Delsarte–Yudin and Cohn–Woo three-point bounds for 22 particles on the sphere S² with the Gaussian core exp(−3r²)

N = 22 classical particles lie on the unit sphere in ℝ³, and r is the chord between two. The energy E sums exp(−3r²) over all 231 pairs, and E₀ is its minimum.

Bounds are rounded outwards (lower ones down, upper ones up). The percentages that pairs and triples leave or close come from the printed bounds.

With t = x·y = 1 − r²/2, a pair has f(t) = exp(6t − 6). The zonal polynomials of S² are P₁ = t, P₂ = (3t² − 1)/2, P₃ = (5t³ − 3t)/2, P₄ = (35t⁴ − 30t² + 3)/8, P₅ = (63t⁵ − 70t³ + 15t)/8, P₆ = (231t⁶ − 315t⁴ + 105t² − 5)/16, … By the addition theorem, each structure factor S_k = 1 + (1/11) Σ_pairs P_k(t) is a sum of squares. For h = Σ c_k P_k,
E = 242 c₀ − 11 h(1) + Σ_pairs (f − h) + 11 Σ_(k≥1) c_k S_k,
so E₀ ≥ 242 c₀ − 11 h(1) if h ≤ f and c₁, c₂, … ≥ 0.

Where should h touch f? The uniform moments are ⟨t^j⟩ = 0, 1/3, 0, 1/5, 0, 1/7, 0, 1/9, … If S₁ to S_m vanished, a particle's 21 partners would have Σ t^j = 22⟨t^j⟩ − 1 = −1, 19/3, −1, 17/5, −1, 15/7, −1, 13/9, … up to j = m. Rule m, the Gauss or Radau quadrature for these sums, puts w partners at each root t of a polynomial. As f's derivatives are nonnegative, its Hermite interpolant there is an h ≤ f. Each has c_k ≥ 0, and proves E₀ ≥ 11 Σ w f. The last column is the rule's own 1 + Σ w P_(m+1)(t), which no real configuration can make negative. All entries are calculated from the unrounded t and w.
m | polynomial | t (w) | f(t) | lower bound | S_(m+1)
1 | 21t + 1 | −1/21 (21) | 0.001863 | 0.43 | −9.4
2 | (t + 1)(15t − 4) | −1 (5.21), 4/15 (15.79) | 6.144×10⁻⁶, 0.01228 | 2.13 | −9.8
3 | 27t² + 3t − 8 | −0.603 (10.35), 0.492 (10.65) | 6.663×10⁻⁵, 0.04734 | 5.55 | −6.2
4 | (t + 1)(20t² − 5t − 4) | −1 (2.27), −0.339 (10.52), 0.589 (8.21) | 6.144×10⁻⁶, 0.0003236, 0.08510 | 7.72 | −5.8
5 | 65t³ + 15t² − 33t − 3 | −0.796 (5.54), −0.089 (9.02), 0.654 (6.44) | 2.092×10⁻⁵, 0.001456, 0.1253 | 9.018 | −3.4
6 | (t + 1)(175t³ − 15t² − 75t + 3) | −1 (1.18), −0.634 (6.29), 0.040 (7.86), 0.679 (5.67) | 6.144×10⁻⁶, 5.539×10⁻⁵, 0.003148, 0.1461 | 9.385 | −1.5
7 | 105t⁴ + 70t³ − 60t² − 30t + 3 | −0.912 (2.52), −0.527 (5.82), 0.087 (7.2), 0.686 (5.46) | 1.041×10⁻⁵, 0.0001050, 0.004170, 0.1517 | 9.4447 | 3.2
At m = 8, the rule has a root outside (−1, 1). Rule 7 has S₉ = 6.1, S₁₀ = −2.2, S₁₁ = −0.70, S₁₂ = 1.2, S₁₃ = 0.021. Imposing S_k ≥ 0 up to k = 24 gives 9.4590.

For an explicit h of degree 5, round the nodes to −0.8, −0.8, −0.1, −0.1, 0.65, 0.65 (doubled where h is tangent). Calculated unrounded and shown to 5 decimals, f's divided differences are
order 0: 0.00002, 0.00002, 0.00136, 0.00136, 0.12246, 0.12246
order 1: 0.00012, 0.00191, 0.00816, 0.16146, 0.73474
order 2: 0.00256, 0.00893, 0.2044, 0.76437
order 3: 0.00909, 0.13481, 0.74663
order 4: 0.0867, 0.42194
order 5: 0.2312
h = 0.00002 + 0.00012(t + 0.8) + 0.00256(t + 0.8)² + 0.00909(t + 0.8)²(t + 0.1) + 0.0867(t + 0.8)²(t + 0.1)² + 0.2312(t + 0.8)²(t + 0.1)²(t − 0.65)
= 0.00193 + 0.00382t − 0.01036t² + 0.11891t³ + 0.35258t⁴ + 0.2312t⁵
= 0.06899 + 0.17425 P₁ + 0.19457 P₂ + 0.15032 P₃ + 0.08059 P₄ + 0.02936 P₅.
Here f − h = (t + 0.8)²(t + 0.1)²(t − 0.65)² f⁽⁶⁾(ξ)/720 ≥ 0, h(1) = 0.6981 and E₀ ≥ 9.01.

Could real particles follow rule 7? Call its shells A, B, C, D. The polynomials ℓ_a = Σ ℓ_ak P_k that are 1 on shell a and 0 on the others are 0.0821 − 0.4107 P₁ + 0.2662 P₂ − 0.6509 P₃, 0.3516 − 0.1571 P₁ + 0.3249 P₂ + 1.3958 P₃, 0.2137 − 0.2557 P₁ − 1.3679 P₂ − 1.0895 P₃, 0.3525 + 0.8236 P₁ + 0.7768 P₂ + 0.3446 P₃. Sums of their products would be uniform averages, so a pair in shell c, at t, would carry 22 Σ ℓ_ak ℓ_bk P_k(t)/n_k − ℓ_a(1)δ_bc − ℓ_b(1)δ_ac triangles with the other sides a and b, where n_k = 1, 3, 5, 7 counts harmonics. The table uses the unrounded t and ℓ, and takes each triangle on one of its sides.
ab on c | Gram determinant | count
AA on A | −3.013 | −0.024
AB on A | −1.818 | 0.083
AC on A | −0.527 | −0.194
AD on A | 0.007 | 1.655
BB on A | −0.894 | −0.335
BC on A | −0.034 | 2.449
BD on A | 0.079 | 3.624
CC on A | 0.139 | 4.752
CD on A | −0.418 | 0.194
DD on A | −1.63 | −0.015
BB on B | −0.126 | 1.356
BC on B | 0.485 | 2.131
BD on B | 0.355 | 1.479
CC on B | 0.699 | 1.649
CD on B | 0.182 | 2.36
DD on B | −0.714 | 0.049
CC on C | 0.979 | 1.542
CD on C | 0.525 | 1.663
DD on C | 0.134 | 1.819
DD on D | 0.234 | 2.011
The count is negative for AA on A, AC on A, BB on A and DD on A. The count is positive, although a negative determinant forbids the triangle, for AB on A, BC on A, CD on A, BB on B and DD on B.

For three distinct particles x, y, z let u = x·y, v = x·z, p = y·z − uv and q = (1 − u²)(1 − v²). The zonal polynomials of the azimuths about x become Q₀ = 1, Q₁ = p, Q₂ = 2p² − q, Q₃ = 4p³ − 3pq, Q₄ = 8p⁴ − 8p²q + q², Q₅ = 16p⁵ − 20p³q + 5pq², … Averaged over triples, M_k[i, j] = 20⟨u^i v^j Q_k⟩ + ⟨u^(i+j) (1 − u²)^k⟩ is positive semidefinite, by the same addition theorem, and the Gram determinant requires q ≥ p². A semidefinite program adds this up to total degree D, and interval arithmetic verifies its bound.
D | moments | nearest shells t (w) with w > 0.06, uncertified | lower bound | seconds
14 | 146 | …, −0.71 (2.5), −0.5 (3.7), −0.03 (4.3), 0.19 (3.5), 0.69 (5.3) | 9.4602 | 3.0
16 | 203 | …, −0.69 (3.1), −0.49 (3.1), −0.05 (3.9), 0.17 (3.8), 0.68 (5.5) | 9.4712 | 9.8
At D = 16 the partners aren't all resolved into sharp shells. Each t is a group's mean, and the rms spread about the means is 0.03.

The best of 1000 numerical descents has, numerically, the point group Td, 3 kinds of site (12 + 6 + 4) and the Delaunay coordinations 5 (×12), 6 (×10), with t from −1 to 0.730. Its verified energy gives 9.4712 ≤ E₀ ≤ 9.5031. Pairs alone leave 0.46% of the upper bound. Triples close 2.7% of that at D = 14 and 27.7% at D = 16, leaving 0.34%.

At D = 16 the gain over pairs (uncertified) falls to 84% without q ≥ p², 88% without M₀, 13% without M₁, 29% without M₂, 39% without M₃, 92% without M₄ and 92% without M₅. These tests don't cover the other constraints. S₁ to S₁₀ are 0, 0.00031, 0, 0.00025, 0, 0.0029, 0.029, 4.4, 2.9, 0.0085 in the relaxed optimum (where 0 means under 10⁻⁴) and 0, 0, 0.00067, 0.0011, 0, 0.010, 0.42, 3.8, 2.7, 0.071 in the trial. On the trial, the certificate's slack comes from penalized triangles (77%) and smaller terms (23%).